Testing a 2-RDM bound against second-order perturbation theory: two Si–C σ bonds and one Si–H σ bond of dimethylsilane with its C1–Si and Si–C3 bonds stretched to 2.45 Å

Dimethylsilane (C₂H₈Si, SMILES C[SiH2]C, with its heavy atoms numbered from the left), with its C1–Si and Si–C3 bonds stretched from 1.90 to 2.45 Å. Bond lengths in Å: Si–H8 1.47. We keep 6 electrons in 6 localized RHF/6-31G* orbitals, and freeze the other 28. Filled in the mean field: 1 = σ(Si–H8), 2 = σ(C1–Si), 3 = σ(Si–C3). Empty: 4 = σ*(C1–Si), 5 = σ*(Si–C3), 6 = σ*(Si–H8).

H = Σ h_pq E_pq + ½ Σ (pq|rs)(E_pq E_rs − δ_qr E_ps), where E_pq = a_p†a_q + b_p†b_q, and a and b annihilate up and down electrons. Our bounds are for this finite model, defined by these rounded integrals, with h_pq = h_qp, (pq|rs) = (qp|rs) = (rs|pq) and all others zero. Repulsion integrals under 12 were replaced by their mean field. All energies are in millihartree.
h11 = −2134, h22 = −1845, h33 = −1845, h44 = −1521, h55 = −1521, h66 = −1476, h12 = −53, h13 = −53, h14 = 44, h15 = −44, h16 = −54, h23 = −44, h24 = 152, h25 = −44, h26 = −57, h34 = 44, h35 = −152, h36 = −57, h45 = 33, h46 = 59, h56 = −59
(11|11) = 588, (11|22) = 244, (11|33) = 244, (11|44) = 270, (11|55) = 270, (11|66) = 497, (22|22) = 482, (22|33) = 222, (22|44) = 422, (22|55) = 241, (22|66) = 263, (33|33) = 482, (33|44) = 241, (33|55) = 422, (33|66) = 263, (44|44) = 407, (44|55) = 257, (44|66) = 282, (55|55) = 407, (55|66) = 282, (66|66) = 468
(14|14) = 15, (15|15) = 15, (16|16) = 115, (24|24) = 117, (25|25) = 12, (26|26) = 13, (34|34) = 12, (35|35) = 117, (36|36) = 13, (45|45) = 16, (46|46) = 18, (56|56) = 18
(11|14) = 12, (11|15) = −12, (11|16) = −78, (11|24) = −57, (11|26) = 35, (11|35) = 57, (11|36) = 35, (11|45) = 20, (11|46) = −18, (11|56) = 18, (22|14) = −28, (22|16) = 33, (22|24) = 54, (22|34) = −28, (22|35) = 46, (22|45) = −13, (22|46) = −18, (22|56) = −15, (33|15) = 28, (33|16) = 33, (33|24) = −46, (33|25) = 28, (33|35) = −54, (33|45) = −13, (33|46) = 15, (33|56) = 18, (44|14) = −18, (44|16) = 35, (44|24) = 42, (44|34) = −20, (44|35) = 50, (55|15) = 18, (55|16) = 35, (55|24) = −50, (55|25) = 20, (55|35) = −42, (66|16) = −66, (66|24) = −58, (66|26) = 23, (66|35) = 58, (66|36) = 23, (66|45) = 12
(12|16) = 13, (13|16) = 13, (14|46) = 12, (15|56) = 12, (16|24) = −12, (16|35) = 12, (23|24) = −12, (23|35) = 12, (24|35) = −16, (26|46) = −12, (36|56) = 12

To see why a bound on the energy E of the lowest singlet is loose, we weaken the correlation. Let F = Σ ε_p n_p, where ε is the diagonal of the Fock matrix, and replace H by F + λ(H − F). Does the bound get the energy right to second order in λ, and which conditions make it do so? The variational 2-RDM (two-electron reduced density matrix) lower bound, or bootstrap, is a semidefinite program. Its unknowns are the one- and two-body moments (expectation values), and it minimizes ⟨H⟩ under conditions that the true state meets. The moments that it finds, the minimizer, need not be those of any state. They can be taken real, and averaged over spin rotations. We start with the sum rules ⟨N⟩ = 6, ⟨E_pq N⟩ = 6⟨E_pq⟩ and ⟨S²⟩ = 0, and with ⟨O†O⟩ ≥ 0 for every O that removes two electrons (the P condition), adds two (Q) or moves one (G). At each step we try further conditions, shortlist them by their results, and from that list keep the cheapest that gains at least two thirds as much as the best, as λ → 0 when we aim at weak coupling and otherwise at λ = 1. But if we aim at weak coupling and some get the second order right, we keep the cheapest of those.

For orbital 1, say, α1 = a1†a1, β1 = b1†b1, α1′ = 1 − α1, n1 = E11, m1 = 2 − n1, S1 is its spin, and z1 and d1 project on zero and double occupation. A configuration lists the number of electrons in each orbital. The upper bound comes from a trial state, here the lowest singlet eigenvector, at −7307.217. Its main configurations, with their weights rounded down, are 222000 93.6%, 202200 2.6%, 220020 2.6%, 022002 0.73%, 200220 0.07%, 211110 0.04%. Numbers are computed in floating point unless they are called proved. Proved bounds are rounded outwards. Unproved energies and gains can be off by 1 in their last digit, as we round them so that they add up. Working uses the printed numbers, an expectation value given without working uses the unrounded moments, and a 0 may be a small number rounded.

The ε_p = h_pp + Σ_i [2(pp|ii) − (pi|pi)], summed over filled i, are −570, −431, −431, 201, 201 and 429. The mean-field determinant has ⟨H⟩ = −7256.
Second-order perturbation theory lowers the energy by λ² times the sum over excitations of a squared matrix element divided by the rise in F. That is 117²/1264 ≈ 10.83 for 22→44, 117²/1264 ≈ 10.83 for 33→55, 115²/1998 ≈ 6.62 for 11→66, 4·16²/1264 ≈ 0.81 for 23→45, 4·12²/1631 ≈ 0.35 for 12→46, 4·12²/1631 ≈ 0.35 for 13→56, 15²/1542 ≈ 0.15 for 11→44, 15²/1542 ≈ 0.15 for 11→55 and 0.42 for the rest, which add up to 30.51.

At λ = 1, ½ and ¼, the lowest singlet's energy less the determinant's, divided by λ², is −51.217, −37.983 and −33.800. The gaps that P, Q and G leave, divided by λ², are 3.007, 1.368 and 0.953. Their limit as λ → 0 comes from another semidefinite program, for the first- and second-order changes in the moments, and is 0.691. It isn't zero, so P, Q and G get even the second-order energy wrong.

Step 1. We aim at weak coupling, and look at λ = ¼, with the lowest eigenvector there as the trial state. We show a few of the moments, rounded, in units of 10⁻⁵. We mostly pick ones that differ a lot from the trial state's, or that a test below depends on.
moment | meaning | trial state | minimizer
m1n6 | holes in σ(Si–H8) times electrons in σ*(Si–H8) | 102 | 115
m2m3 | holes in σ(C1–Si) times holes in σ(Si–C3) | 4 | 79
m2n5 | holes in σ(C1–Si) times electrons in σ*(Si–C3) | 7 | 80
n4n5 | electrons in σ*(C1–Si) times electrons in σ*(Si–C3) | 4 | 81
E21² | a pair from σ(Si–H8) to σ(C1–Si) | 19 | 39
E43² | a pair from σ(Si–C3) to σ*(C1–Si) | −463 | −1010
E52² | a pair from σ(C1–Si) to σ*(Si–C3) | −463 | −1010
Against the trial state, the minimizer changes the terms of H that move no electrons by +0.066. Among the others, it saves most on moving a pair from σ(C1–Si) to σ*(Si–C3) (−0.016), then a pair from σ(Si–C3) to σ*(C1–Si) (−0.016), then a pair from σ(C1–Si) to σ*(Si–H8) (−0.015).
With K = n4 + n5 + n6 electrons excited, ⟨K(K − 1)⟩/⟨K⟩ would be 1 for double excitations alone. It is 1.00 in the trial state and 1.95 in the minimizer, whose excitations come in larger bunches.

To leading order, a double excitation's probability is the square of its amplitude, the moment that moves two electrons from given filled to given empty spin orbitals. So the sum of those squares, divided by half the number of excited electrons, should be at most 1 to that order. It is 0.999 in the trial state and 1.037 in the minimizer, which gets more amplitude than it pays for in excited electrons.

To find the numbered tests, we scan thousands of simple inequalities at the minimizer, and pick a few that it breaks, favouring short ones with a large estimated gain.

Erdahl's T1 condition is ⟨O†O + OO†⟩ ≥ 0 for any sum O of products of three annihilators. The three-body terms cancel.
(1) This tests the amplitude for moving a pair from σ(Si–H8) to σ(C1–Si) with the T1 operators u = a1b1a6, v = a2b2a6 and w = a3b3a6, writing (u,v) for ⟨u†v + vu†⟩.
(u,u) = ⟨α1β1α6 + α1′β1′α6′⟩ = ⟨½ n6 + z1 − ½ m1n6⟩ = ½(57) + 29 − ½(115) = 0
(v,v) = ⟨α2β2α6 + α2′β2′α6′⟩ = ⟨½ n6 + z2 − ½ m2n6⟩ = ½(57) + 72 − ½(43) = 79
(w,w) = ⟨α3β3α6 + α3′β3′α6′⟩ = ⟨½ n6 + z3 − ½ m3n6⟩ = ½(57) + 72 − ½(43) = 79
(u,v) = ⟨a2†b2†b1a1⟩ = ⟨½ E21²⟩ = ½(39) = 19.5
(u,w) = ⟨a3†b3†b1a1⟩ = ⟨½ E31²⟩ = ½(39) = 19.5
(v,w) = ⟨a3†b3†b2a2⟩ = ⟨½ E32²⟩ = ½(56) = 28
For O = 8u − v − w, (O,O) = 64(0) + 79 + 79 − 16(19.5) − 16(19.5) + 2(28) = −410, which is impossible. The trial state gives 20.2.

T2 is like T1, but for products of a creator followed by two annihilators. T2′ extends T2 by letting each of its two squares add its own single annihilators, on any of the same orbitals, to O. Three sets in braces give the orbitals for each of O's three factors. Doublet or quartet limits O to that spin. We can ask that a few orbitals have a positive reduced density matrix, with only the electron numbers and spins that the other orbitals can complete. Its higher moments are new unknowns, shared with any other condition on those orbitals. Three-positivity is ⟨O†O⟩ ≥ 0 for every O with terms of degree one and three, with the three-body moments as new unknowns.
A condition's cost is its number of Lagrange multipliers: one for an equation or inequality, and r(r + 1)/2 for each spin block with r rows, which makes 2034 for P, Q and G.
Several candidates are chosen in advance, with each factor on all the filled or all the empty orbitals. They include two blocks of T2′ that we already expect, together, to get the second order right. To search for good orbitals for another condition, we estimate the gains of many choices at the λ that we look at, solve with up to three of the most promising, and list the best at that λ. Other candidates may just take the orbitals of a numbered test. In all we solve with 18 conditions, and list 12.
condition | cost | gap/λ² at 1 | at ½ | at ¼ | as λ → 0
quartet T1 | 210 | 2.111 | 1.102 | 0.861 | 0.691
T1 on {1,2,3}{4,5,6}{4,5,6} | 423 | 1.266 | 0.300 | 0.131 | 0.063
T2 on {4,5,6}†{1,2,3}{1,2,3} | 423 | 3.007 | 1.368 | 0.953 | 0.691
T1 on {1,2,3}{1,2,3}{2,3,4,5,6} | 685 | 1.159 | 0.202 | 0.064 | 0.014
T2′ on {1,2,3}†{4,5,6}{4,5,6} | 825 | 2.750 | 0.919 | 0.404 | 0.040
T2′ on {4,5,6}†{1,2,3}{1,2,3} | 825 | 2.945 | 0.987 | 0.423 | 0.036
density matrix of {1,2,3,6} | 860 | 1.771 | 0.640 | 0.416 | 0.281
three-positivity on {1,3,6} | 1094 | 2.717 | 1.109 | 0.703 | 0.452
T2′ on {4,5,6}†{2,3}{4,5,6} | 1252 | 1.876 | 0.605 | 0.345 | 0.236
T2′ on {1,2,3,4,5}†{2,3}{4,5} | 1485 | 2.325 | 0.870 | 0.585 | 0.424
T2′ on {1,2,3}†{4,5,6}{4,5,6} plus T2′ on {4,5,6}†{1,2,3}{1,2,3} | 1650 | 2.744 | 0.892 | 0.369 | 0.000
T2 on {1,2,3}†{1,2,3}{4,5,6} | 1863 | 1.433 | 0.295 | 0.141 | 0.080
The cheapest that gets the second order right, to these digits, is T2′ on {1,2,3}†{4,5,6}{4,5,6} plus T2′ on {4,5,6}†{1,2,3}{1,2,3}. We keep T2′ on {1,2,3}†{4,5,6}{4,5,6} plus T2′ on {4,5,6}†{1,2,3}{1,2,3}.

Step 2. We aim at full strength, and look at λ = 1. The unit is now 10⁻⁴.
moment | meaning | trial state | minimizer
m1n4 | holes in σ(Si–H8) times electrons in σ*(C1–Si) | 22 | 192
m1n5 | holes in σ(Si–H8) times electrons in σ*(Si–C3) | 22 | 192
m2n5 | holes in σ(C1–Si) times electrons in σ*(Si–C3) | 48 | 371
n4n5 | electrons in σ*(C1–Si) times electrons in σ*(Si–C3) | 41 | 381
E61² | a pair from σ(Si–H8) to σ*(Si–H8) | −1759 | −1866
Against the trial state, the minimizer changes the terms of H that move no electrons by +4.76. Among the others, it saves most on moving a pair from σ(Si–H8) to σ*(Si–H8) (−1.23), then a pair from σ(C1–Si) to σ*(C1–Si) (−0.77), then a pair from σ(Si–C3) to σ*(Si–C3) (−0.77).
⟨K(K − 1)⟩/⟨K⟩ is 1.97, against 1.08 in the trial state.

(2) This tests the amplitude for moving an electron from σ*(Si–C3) to σ*(Si–H8) with the T1 operators u = a1a4a6, v = a1a5a6 and w = a1a4a5.
(u,u) = ⟨α1α4α6 + α1′α4′α6′⟩ = ⟨½ m1 − ¼ m1n4 − ¼ m1n6 + ¼ n4n6 + ⅓ S1·S4 + ⅓ S1·S6 + ⅓ S4·S6⟩ = −2, which is already impossible
(v,v) = ⟨α1α5α6 + α1′α5′α6′⟩ = ⟨½ m1 − ¼ m1n5 − ¼ m1n6 + ¼ n5n6 + ⅓ S1·S5 + ⅓ S1·S6 + ⅓ S5·S6⟩ = −2, which is already impossible
(w,w) = ⟨α1α4α5 + α1′α4′α5′⟩ = ⟨½ m1 − ¼ m1n4 − ¼ m1n5 + ¼ n4n5 + ⅓ S1·S4 + ⅓ S1·S5 + ⅓ S4·S5⟩ = 103
(u,v) = ⟨−a5†a4α1′ + a5†a4α6⟩ = ⟨−⅙ E54m1 + ⅙ E54n6 − ⅙ E51E14 − ⅙ E64E56⟩ = −6
(u,w) = ⟨−a6†a5α1′ + a6†a5α4⟩ = ⟨−⅙ E65m1 + ⅙ E65n4 − ⅙ E61E15 − ⅙ E45E64⟩ = −45
(v,w) = ⟨a6†a4α1′ − a6†a4α5⟩ = ⟨⅙ E64m1 − ⅙ E64n5 + ⅙ E61E14 + ⅙ E54E65⟩ = −45
For O = 2u + 2v + w, (O,O) = 4(−2) + 4(−2) + 103 + 8(−6) + 4(−45) + 4(−45) = −321, which is impossible. The trial state gives 82.

(3) This tests the amplitude for moving an electron from σ*(C1–Si) to σ*(Si–H8) with the T2 operators u = E54a2, v = E56a2 and w = E45a2.
(u,u) = ⟨n4 − ½ m2n4 + ½ m2n5 − ½ n4n5 − 2 S4·S5⟩ = 606 − ½(1177) + ½(371) − ½(381) − 2(0) = 12.5
(v,v) = ⟨n6 + ½ m2n5 − ½ m2n6 − ½ n5n6 − 2 S5·S6⟩ = 197 + ½(371) − ½(158) − ½(155) − 2(−3) = 232
(w,w) = ⟨n5 + ½ m2n4 − ½ m2n5 − ½ n4n5 − 2 S4·S5⟩ = 606 + ½(1177) − ½(371) − ½(381) − 2(0) = 818.5
(u,v) = ⟨E64 − ½ E64m2 + E54E65⟩ = −35 − ½(−57) + (−84) = −90.5
(u,w) = ⟨E54²⟩ = 162
(v,w) = ⟨E45E65⟩ = −17
For O = 6u + 2v − w, (O,O) = 36(12.5) + 4(232) + 818.5 + 24(−90.5) − 12(162) − 4(−17) = −1851.5, which is impossible. The trial state gives 1582.

Braces limit O to some orbitals.
We solve with 9 conditions, and list 7.
condition | cost | gap/λ² at 1 | at ½ | at ¼ | as λ → 0
(3) with any coefficients | 6 | 2.665 | 0.877 | 0.365 | 0.000
T1 on {1,4,5,6} | 220 | 2.131 | 0.670 | 0.276 | 0.000
T1 on {1,2,3}{4,5,6}{4,5,6} | 423 | 1.141 | 0.273 | 0.102 | 0.000
T1 on {1,3,4,5,6} | 875 | 1.124 | 0.329 | 0.126 | 0.000
T1 on {2,3,4,5,6} | 875 | 1.160 | 0.348 | 0.136 | 0.000
doublet T2 on {2,3,4,5,6}†{4,5}{2,3,4,5} | 1830 | 1.705 | 0.515 | 0.215 | 0.000
T2 on {4,5,6}†{1,2,3}{4,5,6} | 1863 | 1.127 | 0.269 | 0.108 | 0.000
We keep T1 on {1,2,3}{4,5,6}{4,5,6}.

Step 3. We aim at full strength, and look at λ = 1. The unit is now 10⁻⁵.
moment | meaning | trial state | minimizer
m1m2 | holes in σ(Si–H8) times holes in σ(C1–Si) | 144 | 1234
m2n5 | holes in σ(C1–Si) times electrons in σ*(Si–C3) | 477 | 1792
m3n4 | holes in σ(Si–C3) times electrons in σ*(C1–Si) | 477 | 1792
n4n5 | electrons in σ*(C1–Si) times electrons in σ*(Si–C3) | 408 | 1717
E42² | a pair from σ(C1–Si) to σ*(C1–Si) | −32366 | −32705
Against the trial state, the minimizer changes the terms of H that move no electrons by +2.76. Among the others, it saves most on moving a pair from σ(C1–Si) to σ*(C1–Si) (−0.40), then a pair from σ(Si–C3) to σ*(Si–C3) (−0.40), then two electrons from σ(C1–Si) and σ(Si–C3) to σ*(C1–Si) and σ*(Si–C3) (−0.29).
⟨K(K − 1)⟩/⟨K⟩ is 1.57, against 1.08 in the trial state.

(4) This tests the amplitude for moving a pair from σ(Si–H8) to σ(C1–Si) with the T2 operators u = b2†a1a6, v = b6†a1a6 and w = b1†a2a6.
(u,u) = ⟨α1β2′α6 + α1′β2α6′⟩ = ⟨½ m1 − ¼ m1m2 − ¼ m1n6 + ¼ m2n6 + ⅓ S1·S2 + ⅓ S1·S6 + ⅓ S2·S6⟩ = 78
(v,v) = ⟨α1α6β6′ + α1′α6′β6⟩ = ⟨½ n6 − d6 + ⅔ S1·S6⟩ = 31
(w,w) = ⟨β1′α2α6 + β1α2′α6′⟩ = ⟨½ m2 − ¼ m1m2 + ¼ m1n6 − ¼ m2n6 + ⅓ S1·S2 + ⅓ S1·S6 + ⅓ S2·S6⟩ = 3155
(u,v) = ⟨b6†b2α1′ − b6†b2α6⟩ = ⟨−½ E62n6 + ⅓ E62m1 − ⅙ E61E12⟩ = 54
(u,w) = ⟨−a2†b2†b1a1⟩ = ⟨−½ E21²⟩ = −402
(v,w) = ⟨−a2†b6†b1a1⟩ = ⟨−½ E21E61⟩ = 66
For O = 7u − 7v + w, (O,O) = 49(78) + 49(31) + 3155 − 98(54) + 14(−402) − 14(66) = −3348, which is impossible. The trial state gives 3262.

(5) This tests the amplitude for moving an electron from σ(Si–H8) to σ*(C1–Si) with the T1 operators u = a3a4a5, v = a1a3a5 and w = a3a4a6.
(u,u) = ⟨α3α4α5 + α3′α4′α5′⟩ = ⟨½ m3 − ¼ m3n4 − ¼ m3n5 + ¼ n4n5 + ⅓ S3·S4 + ⅓ S3·S5 + ⅓ S4·S5⟩ = 26
(v,v) = ⟨α1α3α5 + α1′α3′α5′⟩ = ⟨½ n5 + ¼ m1m3 − ¼ m1n5 − ¼ m3n5 + ⅓ S1·S3 + ⅓ S1·S5 + ⅓ S3·S5⟩ = 42
(w,w) = ⟨α3α4α6 + α3′α4′α6′⟩ = ⟨½ m3 − ¼ m3n4 − ¼ m3n6 + ¼ n4n6 + ⅓ S3·S4 + ⅓ S3·S6 + ⅓ S4·S6⟩ = 2464
(u,v) = ⟨a4†a1α3′ − a4†a1α5⟩ = ⟨⅙ E41m3 − ⅙ E41n5 + ⅙ E43E31 + ⅙ E51E45⟩ = 64
(u,w) = ⟨−a6†a5α3′ + a6†a5α4⟩ = ⟨−⅙ E65m3 + ⅙ E65n4 − ⅙ E63E35 − ⅙ E45E64⟩ = −237
(v,w) = ⟨−a4†a6†a5a1⟩ = ⟨−⅙ E41E65 + ⅙ E61E45⟩ = −19
For O = 10u − 7v + w, (O,O) = 100(26) + 49(42) + 2464 − 140(64) + 20(−237) − 14(−19) = −6312, which is impossible. The trial state gives 2761.

We solve with 8 conditions, and list 6.
condition | cost | gap/λ² at 1 | at ½ | at ¼ | as λ → 0
(5) with any coefficients | 6 | 1.122 | 0.267 | 0.101 | 0.000
(4) for every choice of orbitals | 120 | 1.103 | 0.227 | 0.081 | 0.000
T1 on {1,2,3}{1,2,3}{4,5,6} | 423 | 1.007 | 0.177 | 0.055 | 0.000
T2 on {1,3,5,6} | 2380 | 1.000 | 0.230 | 0.084 | 0.000
all of T1 | 2695 | 0.241 | 0.045 | 0.014 | 0.000
quartet T2 | 4095 | 0.349 | 0.091 | 0.033 | 0.000
We keep all of T1.

In one more step we find no promising test that differs much from the earlier ones. We solve with 9 conditions, but the one that we would keep narrows the gap at λ = 1 by only 7%. We stop without it.

At λ = 1 the gap is now 0.241, and the error in the second-order energy has gone from 0.691 to 0.000. Leaving out each addition in turn would lose 0.021, 0.000 and 0.900 at λ = 1. For comparison, P, Q and G would leave 0.262 with all of T1 at a cost of 2695, or 0.024 with all of T2′ at a cost of 30201.

For the conditions that we kept, the Lagrange multipliers write H as a constant plus terms with nonnegative expectation values (a sum-of-squares certificate, too long to print). Rounding them and the trial state, checking in exact arithmetic and rounding the result outwards proves −7307.459 ≤ E ≤ −7307.217.
Evaluating the certificate in the trial state shows where the remaining gap is, rounded so as to add up: 0.002 in P, 0.016 in Q, 0.080 in G, 0.008 in T2′ on {1,2,3}†{4,5,6}{4,5,6} plus T2′ on {4,5,6}†{1,2,3}{1,2,3} and 0.135 in all of T1. The other condition has under 0.001.